Moment hierarchy for the spin-1/2 Heisenberg model on the star lattice with the short diagonals of its dodecagons, J = (1, 1, 1)

Spins 1/2 sit on the infinite star lattice with the short diagonals of its dodecagons. Its 2D cell has six sites (A1 to A6), and A6(0,−1) is A6 shifted by (0,−1) cells. Each cell's 21 bonds form three symmetry classes:
class 1, J₁ = 1: A1–A2, A1–A4, A2–A4, A3–A5, A3–A6, A5–A6 (making triangles)
class 2, J₂ = 1: A1–A6(0,−1), A2–A5(−1,0), A3–A4 (making dimers)
class 3, J₃ = 1: A1–A3, A1–A3(0,−1), A1–A5(−1,0), A1–A5(0,−1), A2–A3, A2–A3(−1,0), A2–A6(−1,0), A2–A6(0,−1), A4–A5, A4–A5(−1,0), A4–A6, A4–A6(0,−1) (short diagonals, making a connected net)
H = Σ J Sᵢ·Sⱼ counts each bond once, with ħ = 1. Bound the ground-state energy per site, e.

Bounds and proved ranges are rounded outwards (lower ends down, upper ends up). Gaps and percentages come from the printed numbers.

Let c₁, c₂, c₃ be the means of ⟨S·S⟩ over each class. Then e = c₁ + 0.5 c₂ + 2c₃. Squares give a first bound. Their four-spin terms cancel by S×S = iS, and an unbonded pair is given its extreme S·S.
Let S be A1's spin, and L₁ the sum over A2, A4, L₂ the spin of A6(0,−1) and L₃ the sum over A3, A3(0,−1), A5(−1,0), A5(0,−1). For U = −3.1 S − 0.4 L₁ − 0.4 L₂ − 0.5 L₃ + iS×(0.8 L₁ + 0.8 L₂ + L₃) and V = 1.6 + S·(0.8 L₁ + 0.8 L₂ + L₃),
  0 ≤ U†·U + V² = 9.7675 + 8.72 S·L₁ + 8.72 S·L₂ + 10.5 S·L₃ + 0.64 L₁² + 1.28 L₁·L₂ + 1.6 L₁·L₃ + 0.64 L₂² + 1.6 L₂·L₃ + L₃².
On average S·L₁ = 2c₁, S·L₂ = c₂, S·L₃ = 4c₃, L₁² = 1.5 + 2c₁, L₁·L₂ = 2c₃, L₁·L₃ ≤ 1 + 2c₂ + 2c₃, L₂² = 0.75, L₂·L₃ ≤ 0.5 + 2c₁ and L₃² ≤ 5.5 + 2c₁, so 23.92 c₁ + 11.92 c₂ + 47.76 c₃ ≥ −19.1075.
Multiplying by 0.04188 gives e ≥ −0.80023 + R, with the remainder R = −0.00177 c₁ + 0.0008 c₂ − 0.00019 c₃ (rounded away from zero). Since c₁ ≤ 1/4, c₂ ≥ −3/4 and c₃ ≤ 1/4, R ≥ −0.00109. So e ≥ −0.8014.

Any state bounds e from above. These repeat a unit along the given cell vectors, perhaps with commuting or disjoint gates on top, so that interval arithmetic can evaluate them on the infinite lattice.
optimized unit | repeated by | e ≤
24 unentangled spins | (2,−4) (1,0) | −0.3835
24 spins with 84 commuting gates exp(−iθSᶻSᶻ), one a bond, in local axes | (2,−4) (1,0) | −0.5257
one 16-site and one 8-site cluster | (2,−4) (1,0) | −0.5268
one 16-site and one 8-site cluster joined by four 4-site gates | (2,−4) (1,0) | −0.5521

The matrix ⟨P†Q⟩ over any list of operators is positive semidefinite in every state. A ground state averaged over symmetries keeps its energy, so entries can be equated under translations and 12 point operations, and many vanish or coincide by spin symmetries and time reversal. Optimizing over the remaining entries, or moments, is a semidefinite program, whose dual certificate is verified in interval arithmetic. The list is centred on A1, with 1 included, and reach is the sum of an operator's sites' distances from the centre, in bonds. For example, with A1, A2, A6(0,−1) as sites 0 to 2, the matrix's real part, summed over components, includes
P \ Q | S₀ | S₁ | S₂ | iS₀×S₁ | iS₀×S₂
S₀ | 3/4 | c₁ | c₂ | −c₁ | −c₂
S₁ | c₁ | 3/4 | c₃ | c₁ | 0
S₂ | c₂ | c₃ | 3/4 | 0 | c₂
iS₀×S₁ | −c₁ | c₁ | 0 | 3/8 − (1/2)c₁ | (1/2)c₃
iS₀×S₂ | −c₂ | 0 | c₂ | (1/2)c₃ | 3/8 − (1/2)c₂

rung | operators added (how many) | moments | e ≥ | relative gap to −0.5521 | uncertified c₁, c₂, c₃ | seconds
1 | Sᵢ to reach 1 (8) | 8 | −1.1719 | 112% | 0.33, −0.52, −0.62 | <0.1
2 | Sᵢ to reach 3 (48) | 58 | −1.1719 | 112% | 0.33, −0.52, −0.62 | <0.1
3 | Sᵢ·Sⱼ on bonds to reach 4 (55) | 234 | −0.8306 | 50% | 0.01, −0.22, −0.36 | <0.1
4 | Sᵢ×Sⱼ on bonds to reach 3 (39) | 440 | −0.6549 | 19% | 0.03, −0.18, −0.30 | 0.1
5 | rank-2 SᵢSⱼ on bonds to reach 3 (39) | 440 | −0.6549 | 19% | 0.03, −0.18, −0.30 | 0.1
6 | products of spins two steps apart to reach 2 (75) | 1012 | −0.6463 | 17% | 0.03, −0.17, −0.29 | 0.6
7 | three-spin products to reach 2 (84) | 1361 | −0.6404 | 16% | 0.03, −0.18, −0.29 | 2
8 | Sᵢ·Sⱼ on bonds to reach 6 (138); products of spins two steps apart to reach 3 (171); three-spin products to reach 3 (228) | 4191 | −0.6266 | 13% | 0.05, −0.20, −0.29 | 23
Rank 2 is the symmetric traceless part of the tensor product, and pairs two steps apart get all three products. Three-spin products live on connected triples, as Sᵢ(Sⱼ·Sₖ) and Sᵢ·(Sⱼ×Sₖ). The levels of a triangular bipyramid require 3c₁ + 2c₂ + 4c₃ ≥ −1.75, but rungs 1, 2 and 3 have −2.53, −2.53 and −1.85. Rung 4 has −1.47.

Starting from rung 7's −0.6404, each group of operators is either dropped or extended by one shell, and the extensions' gains were used to choose rung 8:
operators | e ≥ if dropped | next reach (how many) | moments | e ≥ if extended
Sᵢ | −0.6531 | 4 (81) | 2141 | −0.6395
Sᵢ·Sⱼ on bonds | −0.6417 | 5 (99) | 1748 | −0.6392
Sᵢ×Sⱼ on bonds | −0.6516 | 4 (55) | 1664 | −0.6402
rank-2 SᵢSⱼ on bonds | −0.6404 | 4 (55) | 1664 | −0.6404
products of spins two steps apart | −0.6481 | 3 (171) | 2115 | −0.6371
three-spin products | −0.6463 | 3 (228) | 2772 | −0.6295
Dropping Sᵢ costs most, 0.0127 or 14% of that rung's gap. Of the extensions that were run, that of three-spin products gains most, 0.0109 or 12% of that rung's gap. Adding Sᵢ·Sⱼ on bonds gained 0.3413 at first, but only 0.0013 of that is lost by dropping them now.

Rung 8 raises the −0.8014 worked out above to −0.6266, with a separate certificate that isn't printed. So −0.6266 ≤ e ≤ −0.5521, which is 0.1686 to 0.2431 below the unentangled state's −0.3835. Diagonalizing 18 sites with periods (1,1) (1,−2) gives an uncertified −0.6128. Minimizing and maximizing a mean under rung 7 and e ≤ −0.5521 bounds it too.
symmetry-averaged mean | rung 8, uncertified | best trial state | proved range
c₁ | 0.049 | 0.185 | −0.228 to 0.244
c₂ | −0.198 | −0.340 | −0.579 to 0.169
c₃ | −0.288 | −0.283 | −0.343 to −0.132
S·S on A1–A5 (2 steps) | −0.013 | not run | −0.291 to 0.218
S·S on A1–A4(0,−1) (2 steps) | 0.195 | not run | ≥ −0.062
S·S on A1–A1(1,0) (3 steps) | 0.095 | not run | ≥ −0.366
S·S on A1–A3(1,−1) (3 steps) | −0.163 | not run | not run
S·S on A1–A6(−1,1) (4 steps) | 0.160 | not run | not run

At other values of the spin S, rung 7 and a state with commuting gates, its repeating unit and angles chosen afresh for each row, give these bounds, beside the rung's uncertified means, all divided by S²:
S | e/S² ≥ | e/S² ≤ | relative gap | c₁ | c₂ | c₃ | S·S on A1–A5
1 | −2.0510 | −1.8111 | 13% | 0.25 | −0.70 | −0.97 | −0.16
3/2 | −1.8811 | −1.7170 | 9.6% | 0.31 | −0.70 | −0.92 | −0.24
2 | −1.7980 | −1.6706 | 7.6% | 0.34 | −0.70 | −0.90 | −0.29
5/2 | −1.7489 | −1.6430 | 6.4% | 0.36 | −0.70 | −0.88 | −0.32
3 | −1.7167 | −1.6246 | 5.7% | 0.38 | −0.70 | −0.87 | −0.34